Li₃He¹⁰⁺ as a butterfly: a lower bound from the local energy, built term by term

An electron moves around these fixed nuclei, with positions (x, y, z) in bohr:
  1: charge 2 at (0, 0.61, −0.27)
  2: charge 3 at (0, −0.39, −0.27)
  3: charge 3 at (0.75, 0.11, 0.18)
  4: charge 3 at (−0.75, 0.11, 0.18)
E is the ground-state energy. In atomic units, without the constant repulsion between the nuclei, H = −∇²/2 + V, where V is the sum over the nuclei of −(charge)/(distance from the nucleus). Write Δ for ∇².
A variational calculation with many Gaussians gives E ≈ −13.45 (computed). The task is to prove a lower bound without a basis set.

Terms that are alike share a coefficient, and are written as sums:
  Σ is over all the nuclei
  Σ_A is over nucleus 1
  Σ_B is over nucleus 2
  Σ_C is over nuclei 3 and 4
  Σ_K is over the pair (1, 2), 1.0 apart
  Σ_L is over the pairs (1, 3) and (1, 4), 1.0 apart
  Σ_M is over the pairs (2, 3) and (2, 4), 1.0 apart
  Σ_T is over the triples (1, 2, 3) and (1, 2, 4)
Inside a sum, a, b and d are the electron's distances from the first, second and third nucleus. So |∇a| = 1 and Δa = 2/a, and c = ∇a·∇b is the cosine of the angle between the directions to the two nuclei. Also r² = x² + y² + z².

The local energy of φ = exp(−S) is
  W = Hφ/φ = V + ΔS/2 − |∇S|²/2.
For any state ψ, integration by parts gives ⟨ψ|H − W|ψ⟩ = ∫|∇ψ − ψ∇φ/φ|²/2 ≥ 0, so E ≥ inf W (Barta's inequality). Here S must be finite inside the region. It may have cusps, but no kink across a surface, which would add a delta function to W. W is concave in the coefficients of S, so optimizing them is a convex problem with one constraint for each configuration, and only a few constraints are active. Adding a multiple of f to S changes W at the rate Δf/2 − ∇S·∇f. It can raise the best bound by at most its coefficient times the sum of these rates, weighted by the active constraints' Lagrange multipliers. Limits are for ε → 0⁺. Where W diverges, the constraint is that its leading coefficient is not negative, and the rates are those of that coefficient. The rates use the printed coefficients. Multipliers and optimized values are only computed. The multipliers add up to 1, apart from those where W diverges, and negligible ones are left out. “Proved” means that W ≥ the bound was verified for all configurations by interval arithmetic on boxes, with 1/r as a coordinate far away, and with each pole bounded through its coefficient. Proved bounds are rounded down, and the gaps and their percentages come from the bounds and E as printed.

Start with S = α Σ_A(a) + β Σ_B(a) + γ Σ_C(a), a product of orbitals on all the nuclei. W's poles at the nuclei must not be negative, so α ≥ 2, β ≥ 3 and γ ≥ 3. But far away all the ∇a are parallel, so |∇S|² tends to at least 121, and the best bound is only −121/2. S needs each cusp only near its own nucleus.

Each new term comes from a scan of simple ones, with additive constants sized from the variational calculation. Every candidate in turn is added, with all the coefficients roughly optimized, and one is picked by how close its bound comes to the computed E, with a penalty for a long formula. The other candidates shown are sampled afterwards, favouring those that gain, but leaving out any that beat it or nearly tie. Pairs of the candidates shown are tried too, though some may be skipped. A pair is kept only if it looks clearly better than those tried that include the term picked and have no tiny coefficient. The search also tries dropping a term that it added earlier, or changing any additive constant in it. These tries are reported only when they are adopted.

Round 1. About 300 candidates are tried for a term δf, including these:
  f = Σ_B(√(0.5 + a²)), Δf = Σ_B(3/√(0.5 + a²) − a²/((0.5 + a²)√(0.5 + a²))).
  f = Σ_A(a²/(1 + a)), Δf = Σ_A(6/(1 + a) − 6a/(1 + a)² + 2a²/(1 + a)³).
  f = Σ_K(ln(a² + b²)), Δf = Σ_K(12/(a² + b²) − 4a²/(a² + b²)² − 4b²/(a² + b²)² − 8abc/(a² + b²)²).
  f = 1/(0.5 + r²), Δf = 8r²/(0.5 + r²)³ − 6/(0.5 + r²)².
  f = Σ_K((a − b)³), Δf = Σ_K(−6a²/b + 30a + 6b²/a − 30b − 12ac + 12bc).
  f = Σ_T(1/(a + b + d)).
  f = ln(Σ_A(exp(−2.5a)) + 1.5 Σ_B(exp(−2.5a)) + Σ_C(exp(−2.5a))).
With all the coefficients optimized again:
  f | best δ | bound
  Σ_B(√(0.5 + a²)) | −2.1 | −42.3
  Σ_A(a²/(1 + a)) | −2.3 | −41.8
  Σ_K(ln(a² + b²)) | no gain (meaning under about 1% of what is left to gain)
  1/(0.5 + r²) | no gain
  Σ_K((a − b)³) | no gain
  Σ_T(1/(a + b + d)) | −3.2 | −43.5
  ln(Σ_A(exp(−2.5a)) + 1.5 Σ_B(exp(−2.5a)) + Σ_C(exp(−2.5a))) | −1.3 | −14.1
Keep ln(Σ_A(exp(−2.5a)) + 1.5 Σ_B(exp(−2.5a)) + Σ_C(exp(−2.5a))), so that S = α Σ_A(a) + β Σ_B(a) + γ Σ_C(a) + δ ln(Σ_A(exp(−2.5a)) + 1.5 Σ_B(exp(−2.5a)) + Σ_C(exp(−2.5a))).
With δ = −1.34, γ = 0.35, β = 0.25 and α = 0.09, E ≥ −14.09 is proved, which leaves a gap of 0.64 to the computed E.
At the optimum, the active constraints are:
  (1) (0, 0.05, 0.07), 0.56 from nucleus 2: multiplier 0.38
  (2) (0.32, 0.01, −0.41), 0.53 from nucleus 2: multiplier 0.29
  (3) (0, −0.52, −0.45), 0.22 from nucleus 2: multiplier 0.19
  (4) (0.91, 0.13, 0.18), 0.16 from nucleus 3: multiplier 0.14

Round 2. About 290 candidates are tried for a term ηf, including these:
  f = y/√(0.5 + r²), Δf = 3r²y/((0.5 + r²)²√(0.5 + r²)) − 5y/((0.5 + r²)√(0.5 + r²)).
  f = Σ_K(ln(0.05 + (a − b)²)), Δf = Σ_K(4(a − b)/(a(0.05 + (a − b)²)) − 4(a − b)/(b(0.05 + (a − b)²)) + 4(1 − c)/(0.05 + (a − b)²) + 8(a − b)²(c − 1)/(0.05 + (a − b)²)²).
  f = Σ_K(ln(0.5 + (a − b)²)), Δf = Σ_K(4(a − b)/(a(0.5 + (a − b)²)) − 4(a − b)/(b(0.5 + (a − b)²)) + 4(1 − c)/(0.5 + (a − b)²) + 8(a − b)²(c − 1)/(0.5 + (a − b)²)²).
  f = ln(1.5 Σ_A(exp(−4a)) + Σ_B(exp(−4a)) + Σ_C(exp(−4a))).
With all the coefficients optimized again:
  f | rates at (1), (2), (3), (4) | weighted sum | best η | bound
  y/√(0.5 + r²) | −0.99, −0.65, 2.1, −0.24 | −0.20 | −0.12 | −14.07
  Σ_K(ln(0.05 + (a − b)²)) | 33, 14, −6.0, 15 | 18 | 0.0054 | −14.06
  Σ_K(ln(0.5 + (a − b)²)) | 5.4, 5.0, −3.8, 1.5 | 3.0 | 0.070 | −13.94
  ln(1.5 Σ_A(exp(−4a)) + Σ_B(exp(−4a)) + Σ_C(exp(−4a))) | 2.4, 4.2, −0.67, −6.8 | 1.1 | 0.19 | −13.98
Keep Σ_K(ln(0.5 + (a − b)²)), so that S = α Σ_A(a) + β Σ_B(a) + γ Σ_C(a) + δ ln(Σ_A(exp(−2.5a)) + 1.5 Σ_B(exp(−2.5a)) + Σ_C(exp(−2.5a))) + η Σ_K(ln(0.5 + (a − b)²)).
With η = 0.07, δ = −1.34, γ = 0.32, β = 0.3 and α = −0.04, E ≥ −13.96 is proved, which leaves a gap of 0.51.
At the optimum, the active constraints are:
  (1) (0, −0.08, 0.13), 0.51 from nucleus 2: multiplier 0.45
  (2) (0, −0.46, −0.47), 0.21 from nucleus 2: multiplier 0.3
  (3) (0.7, 0.42, 0.03), 0.35 from nucleus 3: multiplier 0.17
  (4) (0.86, 0.24, 0.16), 0.17 from nucleus 3: multiplier 0.08

Round 3. About 280 candidates are tried for a term ζf, including these:
  f = Σ_M(a/(a + b)), Δf = Σ_M(2/(a(a + b)) − 2(2 + c)/(a + b)² − 2a/(b(a + b)²) + 4a(1 + c)/(a + b)³).
  f = Σ_M(1/(0.5 + ab)), Δf = Σ_M(−2a/(b(0.5 + ab)²) − 2b/(a(0.5 + ab)²) − 2c/(0.5 + ab)² + 2a²/(0.5 + ab)³ + 2b²/(0.5 + ab)³ + 4abc/(0.5 + ab)³).
  f = ln(Σ(1/(1 + a))), for which, with m for the sum, ∇m = Σ((−1/(1 + a)²)∇a), Δm = Σ(2/(1 + a)³ − 2/(a(1 + a)²)) and Δf = Δm/m − |∇m|²/m².
  f = y²/√(0.05 + r²), Δf = −7y²/((0.05 + r²)√(0.05 + r²)) + 3r²y²/((0.05 + r²)²√(0.05 + r²)) + 2/√(0.05 + r²).
  f = Σ_K(ln(0.05 + (a − b)²)).
  f = Σ_T(ln(a² + b² + d²)).
  f = ln(Σ_A(exp(−4a)) + Σ_B(exp(−4a)) + 1.5 Σ_C(exp(−4a))).
With all the coefficients optimized again:
  f | rates at (1), (2), (3), (4) | weighted sum | best ζ | bound
  Σ_M(a/(a + b)) | −0.62, 0.30, −0.32, −1.0 | −0.32 | −0.056 | −13.93
  Σ_M(1/(0.5 + ab)) | −0.36, 3.5, 3.3, 1.2 | 1.5 | 0.026 | −13.91
  ln(Σ(1/(1 + a))) | −0.24, 0.51, 0.26, 0.12 | 0.099 | 1.1 | −13.86
  y²/√(0.05 + r²) | 2.9, −0.71, −1.5, −0.16 | 0.82 | 0.010 | −13.93
  Σ_K(ln(0.05 + (a − b)²)) | −3.9, −6.1, −14, −0.80 | −6.0 | −0.00096 | −13.93
  Σ_T(ln(a² + b² + d²)) | 6.45, −6.14, −2.28, −6.60 | 0.14 | no gain
  ln(Σ_A(exp(−4a)) + Σ_B(exp(−4a)) + 1.5 Σ_C(exp(−4a))) | 3.1, −2.1, 0.92, −7.1 | 0.35 | 0.12 | −13.90
Keep ln(Σ(1/(1 + a))), so that S = α Σ_A(a) + β Σ_B(a) + γ Σ_C(a) + δ ln(Σ_A(exp(−2.5a)) + 1.5 Σ_B(exp(−2.5a)) + Σ_C(exp(−2.5a))) + η Σ_K(ln(0.5 + (a − b)²)) + ζ ln(Σ(1/(1 + a))).
With ζ = 1, η = 0.07, δ = −1.47, γ = 0.42, β = 0.34 and α = 0.08, E ≥ −13.89 is proved, which leaves a gap of 0.44.
At the optimum, the active constraints are:
  (1) (0.42, −0.15, −0.42), 0.51 from nucleus 2: multiplier 0.38
  (2) (0, −0.12, 0.18), 0.52 from nucleus 2: multiplier 0.28
  (3) (0.65, 0.43, −0.09), 0.43 from nucleus 3: multiplier 0.24
  (4) (0, −0.48, −0.37), 0.13 from nucleus 2: multiplier 0.1
  (5) (0.75 + ε, 0.11, 0.18), on nucleus 3: εW → γ − 2.04δ − 0.417ζ − 3 (to three digits), multiplier 0.36

Round 4. About 270 candidates are tried for a term κf, including these:
  f = x²/(0.05 + r²), Δf = 2/(0.05 + r²) − 14x²/(0.05 + r²)² + 8r²x²/(0.05 + r²)³.
  f = ln(Σ(1/(0.2 + a)⁴)), for which, with m for the sum, ∇m = Σ((−4/(0.2 + a)⁵)∇a), Δm = Σ(20/(0.2 + a)⁶ − 8/(a(0.2 + a)⁵)) and Δf = Δm/m − |∇m|²/m².
  f = x²/(0.2 + r²), Δf = 2/(0.2 + r²) − 14x²/(0.2 + r²)² + 8r²x²/(0.2 + r²)³.
  f = ln(Σ_A(exp(−4a)) + 0.7 Σ_B(exp(−4a)) + Σ_C(exp(−4a))).
  f = Σ_L(ln(a + b)), Δf = Σ_L(2/(a(a + b)) + 2/(b(a + b)) − 2(1 + c)/(a + b)²).
  f = ln(Σ(exp(−4a))), for which, with m for the sum, ∇m = Σ((−4 exp(−4a))∇a), Δm = Σ((16 − 8/a) exp(−4a)) and Δf = Δm/m − |∇m|²/m².
With all the coefficients optimized again:
  f | rates at (1), (2), (3), (4), (5) | weighted sum | best κ | bound
  x²/(0.05 + r²) | −1.9, 10, −0.61, 2.4, 0 | 2.2 | 0.0034 | −13.86
  ln(Σ(1/(0.2 + a)⁴)) | 10.5, 8.08, 9.47, −22.6, −20.0 | −0.93 | no gain
  x²/(0.2 + r²) | −1.9, 4.1, −0.99, 1.8, 0 | 0.37 | no gain
  ln(Σ_A(exp(−4a)) + 0.7 Σ_B(exp(−4a)) + Σ_C(exp(−4a))) | 5.2, 3.8, 3.1, −12, −3.9 | 1.2 | 0.099 | −13.78
  Σ_L(ln(a + b)) | −1.3, 0.75, 0.42, −4.4, 0.99 | −0.27 | −0.036 | −13.85
  ln(Σ(exp(−4a))) | 5.0, 3.6, 3.2, −12, −3.9 | 1.1 | 0.18 | −13.77
Keep ln(Σ(exp(−4a))), so that S = α Σ_A(a) + β Σ_B(a) + γ Σ_C(a) + δ ln(Σ_A(exp(−2.5a)) + 1.5 Σ_B(exp(−2.5a)) + Σ_C(exp(−2.5a))) + η Σ_K(ln(0.5 + (a − b)²)) + ζ ln(Σ(1/(1 + a))) + κ ln(Σ(exp(−4a))).
With κ = 0.18, ζ = 1.3, η = 0.07, δ = −1.9, γ = 0.368, β = 0.211 and α = 0.09, E ≥ −13.79 is proved, which leaves a gap of 0.34.

So far, S = 0.09 Σ_A(a) + 0.211 Σ_B(a) + 0.368 Σ_C(a) − 1.9 ln(Σ_A(exp(−2.5a)) + 1.5 Σ_B(exp(−2.5a)) + Σ_C(exp(−2.5a))) + 0.07 Σ_K(ln(0.5 + (a − b)²)) + 1.3 ln(Σ(1/(1 + a))) + 0.18 ln(Σ(exp(−4a)))
gives E ≥ −13.79. The gap is 2.5% of the binding energy, −E.

The search went further. Those steps are left out, as each gained little or was not proved, but they did lead to a better bound. The best one proved is E ≥ −13.74, which leaves a gap of 0.29, and comes from
  S = −0.35 Σ_A(a) + 0.232 Σ_B(a) + 0.38 Σ_C(a) − 1.891 ln(Σ_A(exp(−2.5a)) + 1.5 Σ_B(exp(−2.5a)) + Σ_C(exp(−2.5a))) + 0.07 Σ_K(ln(0.5 + (a − b)²)) + 1.4 ln(Σ(1/(1 + a))) + 0.17 ln(Σ(exp(−4a))) + 0.5 Σ_A(√(0.2 + a²)).